A Delsarte–Yudin test of the axes through a cyclic code of length 23 and dimension 11 over GF(2) as a ground state of exp(−4r²) on ℝP²²

N = 2048 undirected axes in ℝ²³ act as classical particles. Two at an angle θ have the distance r = sin θ. The energy E sums exp(−4r²) over all 2096128 pairs, and E₀ is its minimum. The candidate is the axes through the sequences of length 23 over GF(2) that obey the linear recurrence with characteristic polynomial z¹¹ + z¹⁰ + z⁶ + z⁵ + z⁴ + z² + 1, with each symbol replaced by ±1 and the whole vector normalized.

Bounds are rounded outwards (lower ones down, upper ones up). Unlike other decimals, differences from a bound (also as percentages) use its printed value.

Words that differ in w places have the inner product 1 − (2/23)w. The code is linear, and listing it gives each word's partners as 506 at w = 8, 1288 at w = 12, 253 at w = 16. For axes these inner products are squared.

With t = cos²θ, a pair has f(t) = exp(4t − 4). The zonal polynomials of ℝP²² are P₁ = (23t − 1)/22, P₂ = (225t² − 50t + 1)/176, P₃ = (8091t³ − 3915t² + 405t − 5)/4576, P₄ = (49445t⁴ − 39556t³ + 8990t² − 580t + 5)/18304, P₅ = (164021t⁵ − 189255t⁴ + 71610t³ − 10230t² + 465t − 3)/36608, … Decimals are calculated from unrounded values, and then rounded.
t | partners n | f | P₁ | P₂ | P₃ | P₄ | P₅
1/529 | 1288 | 0.01845466 | −1/23 | 1441/279841 | −0.00092840 | 0.00021500 | −5.8923×10⁻⁵
49/529 | 506 | 0.02652972 | 13/253 | −0.0096643 | 0.0011701 | 3.3459×10⁻⁵ | −9.8418×10⁻⁵
81/529 | 253 | 0.03379226 | 29/253 | −0.0078450 | −0.0012521 | 0.00066330 | −0.00013103
So E/N = ½ Σ n f = 22.87154. The candidate's structure factors S_k = 1 + Σ n P_k are S₁ = 0, S₂ = 9216/12167, S₃ = 0.079499, S₄ = 1.4617, S₅ = 0.84116, so it's a 1-design. Any configuration's S_k are sums of squares, and for h = Σ c_k P_k,
2E/N = 2048c₀ − h(1) + Σ n (f − h) + Σ_(k≥1) c_k S_k.
A bound needs h ≤ f and c₁, c₂, … ≥ 0.

Interpolating f at its own 1/529, 1/529, 49/529, 49/529, 81/529, 81/529 gives Newton coefficients 0.01845466, 0.07381863, 0.1672447, 0.2367978, 0.2580601, 0.2183959, and h = 0.02251255 + 0.1162773 P₁ + 0.2333814 P₂ + 0.2540971 P₃ + 0.1611544 P₄ + 0.04874398 P₅. It proves E₀/N ≥ 22.6347, and misses the candidate by (c₂S₂ + c₃S₃ + c₄S₄ + c₅S₅)/2 ≈ 0.237.

In an ideal 2-design, the 2047 partners would have Σt = 2025/23, Σt² = 5569/575. Radau quadrature puts them at 0 and the root of 50625t − 5569, that is at 0, 0.11, with weights 1246.64, 800.36. Let h touch f nearby. The divided differences of f at 0, 1/9, 1/9 are
order 0: 0.01831564, 0.0285655, 0.0285655
order 1: 0.09224876, 0.114262
order 2: 0.1981192
Newton's products expand as
t = 1/23 + (22/23) P₁
t(t − 1/9) = 2/5175 + (22/207) P₁ + (176/225) P₂
So h = 0.02240302 + 0.1092941 P₁ + 0.1549733 P₂. The slack f − h = t(t − 1/9)² f⁽³⁾(ξ)/6 is nonnegative, like every derivative of f. Hence E₀/N ≥ (2048c₀ − h(1))/2 ≈ (2048 × 0.02240302 − 0.2866704)/2, and
22.7973 ≤ E₀/N ≤ 22.8716.

These bounds differ by 0.0743, which is 43% of the 0.171 saved over random positions. Of the slack, 4.8% comes from t = 1/529, 2.9% from t = 49/529, 13.2% from t = 81/529 and 79.1% from S₂.

Lower degrees give 22.26 (degree 1, contacts at 0.043).